The spinless Salpeter equation for a particle of mass 5 in a sum of two powers

In the continuum in three dimensions (ħ = c = 1), H = √(p² + 25) + V(r), with V = √r − 0.2/√r. Bound the lowest level E for ℓ = 0, 1 and 2. Gaps are relative to the kinetic energy, without the rest mass.

Bounds are rounded outwards (lower ones down, upper ones up). Gaps and other percentages come from the printed numbers.

Two local substitutes for the root give lower bounds. One is Herbst's inequality, which in the sector ℓ is |p| ≥ C/r with C = 2Γ(ℓ/2 + 1)²/Γ(ℓ/2 + ½)². It's applied after √(p² + 25) ≥ s|p| + 5√(1 − s²) for any s in [0, 1]. The other uses that the square root is operator monotone: for any φ(r), 25 + p² ≥ M = 25 + φ′ + (2ℓ + 2)φ/r − φ², so H ≥ V + √M if M ≥ 0. From above, the root lies below each tangent (25 + p² + μ²)/(2μ), which gives a Schrödinger operator, and Ritz's method can take it exactly in momentum space. All bounds are proved in interval arithmetic. Brackets show the gap to the best bound on the other side.

For ℓ = 0, where the kinetic energy is about 0.292 (uncertified):
- With C = 2/π and s = 0.31, V + 0.31C/r ≥ 0.8092, with its minimum at r ≈ 0.41, and the mass adds about 4.7537, so E ≥ 5.562 (117%).
- φ = 1.7 gives M = 3.4/r + 22.11 and E ≥ 5.786 (40%), tightest at r ≈ 0.62.
- φ = 0.29 + 3.21r/(1 + r) gives M = 0.58/r + 24.9159 + 9.63/(1 + r) − 1.8618r/(1 + r) − 3.21r/(1 + r)² − 10.3041r²/(1 + r)² and E ≥ 5.8987 (1.9%), tightest at r ≈ 0.20 and 0.90.
- The best φ solves a Klein–Gordon problem: a validated node count shows 25 + p² ≥ max(5.90359 − V, 0)², so E ≥ 5.90359 (0.19%).
- The nonrelativistic tangent μ = 5 adds 5 to the level of p²/10 + V, at most 0.919241, so E ≤ 5.91925 (5.4%).
- The tangent μ = 5.29 adds about 5.007949 to the level of p²/10.58 + V, at most 0.903437, so E ≤ 5.91139 (2.7%).
- The radial function e^(−1.8r) has ⟨V⟩ = 89√10 √π/800 ≈ 0.623555 and ⟨p²⟩ = 3.24, so Jensen's inequality would put its kinetic term below 5.314133. Its momentum density, ∝ p²/(p² + 3.24)⁴, gives about 5.296962, so E ≤ 5.92052 (5.8%).
- Polynomials of 4, 6 and 8 terms times e^(−4r) give E ≤ 5.9042374, 5.9041581 and 5.9041581 (1.8 s).
So 5.90359 ≤ E ≤ 5.9041581, a gap of 0.19%. The last Ritz step gained under 0.1% of that.

For ℓ = 1, where the kinetic energy is about 0.338 (uncertified):
- With C = π/2 and s = 0.33, V + 0.33C/r ≥ 1.3138, with its minimum at r ≈ 0.90, and the mass adds about 4.7199, so E ≥ 6.033 (65%).
- φ = 1.8 gives M = 7.2/r + 21.76 and E ≥ 6.178 (22%), tightest at r ≈ 1.1.
- φ = 4.24 − 7.785/(2 + r) gives M = 16.96/r + 7.0224 − 31.14/(r(2 + r)) + 66.0168/(2 + r) − 52.821225/(2 + r)² and E ≥ 6.2525 (0.41%), tightest at r ≈ 0.64 and 1.6.
- The best φ gives E ≥ 6.25365 (0.073%).
- The nonrelativistic tangent μ = 5 adds 5 to the level of p²/10 + V, at most 1.269970, so E ≤ 6.26997 (4.8%).
- The tangent μ = 5.34 adds about 5.010824 to the level of p²/10.68 + V, at most 1.248516, so E ≤ 6.25934 (1.7%).
- The radial function r e^(−1.9r) has ⟨V⟩ = 1309√95 √π/24320 ≈ 0.929850 and ⟨p²⟩ = 3.61, so Jensen's inequality would put its kinetic term below 5.348832. Its momentum density, ∝ p⁴/(p² + 3.61)⁶, gives about 5.337990, so E ≤ 6.26784 (4.2%).
- Polynomials of 4, 6 and 8 terms times r e^(−4r) give E ≤ 6.2545556, 6.2538968 and 6.2538962 (1.7 s).
So 6.25365 ≤ E ≤ 6.2538962, a gap of 0.073%. The last Ritz step gained 0.24% of that.

For ℓ = 2, where the kinetic energy is about 0.379 (uncertified):
- With C = 8/π and s = 0.36, V + 0.36C/r ≥ 1.6687, with its minimum at r ≈ 1.4, and the mass adds about 4.6648, so E ≥ 6.333 (45%).
- φ = 2 gives M = 12/r + 21 and E ≥ 6.445 (16%), tightest at r ≈ 1.6.
- φ = 3.12 − 2.697e^(−0.5r) gives M = 18.72/r + 15.2656 − 16.182e^(−0.5r)/r + 18.17778e^(−0.5r) − 7.273809e^(−r) and E ≥ 6.5026 (0.40%), tightest at r ≈ 0.98 and 2.0.
- The best φ gives E ≥ 6.50396 (0.042%).
- The nonrelativistic tangent μ = 5 adds 5 to the level of p²/10 + V, at most 1.522132, so E ≤ 6.52214 (4.8%).
- The tangent μ = 5.38 adds about 5.013420 to the level of p²/10.76 + V, at most 1.495409, so E ≤ 6.50883 (1.3%).
- The radial function r² e^(−2r) has ⟨V⟩ = 13167√π/20480 ≈ 1.139545891 and ⟨p²⟩ = 4, so Jensen's inequality would put its kinetic term below 5.385165. Its momentum density, ∝ p⁶/(p² + 4)⁸, gives about 5.376504112, so E ≤ 6.51606 (3.2%).
- Polynomials of 4, 6 and 8 terms times r² e^(−4r) give E ≤ 6.5057318, 6.5041211 and 6.5041203 (1.8 s).
So 6.50396 ≤ E ≤ 6.5041203, a gap of 0.042%. The last Ritz step gained 0.50% of that.

The step from ℓ = 0 to ℓ = 1 is therefore between 0.34949 and 0.35031.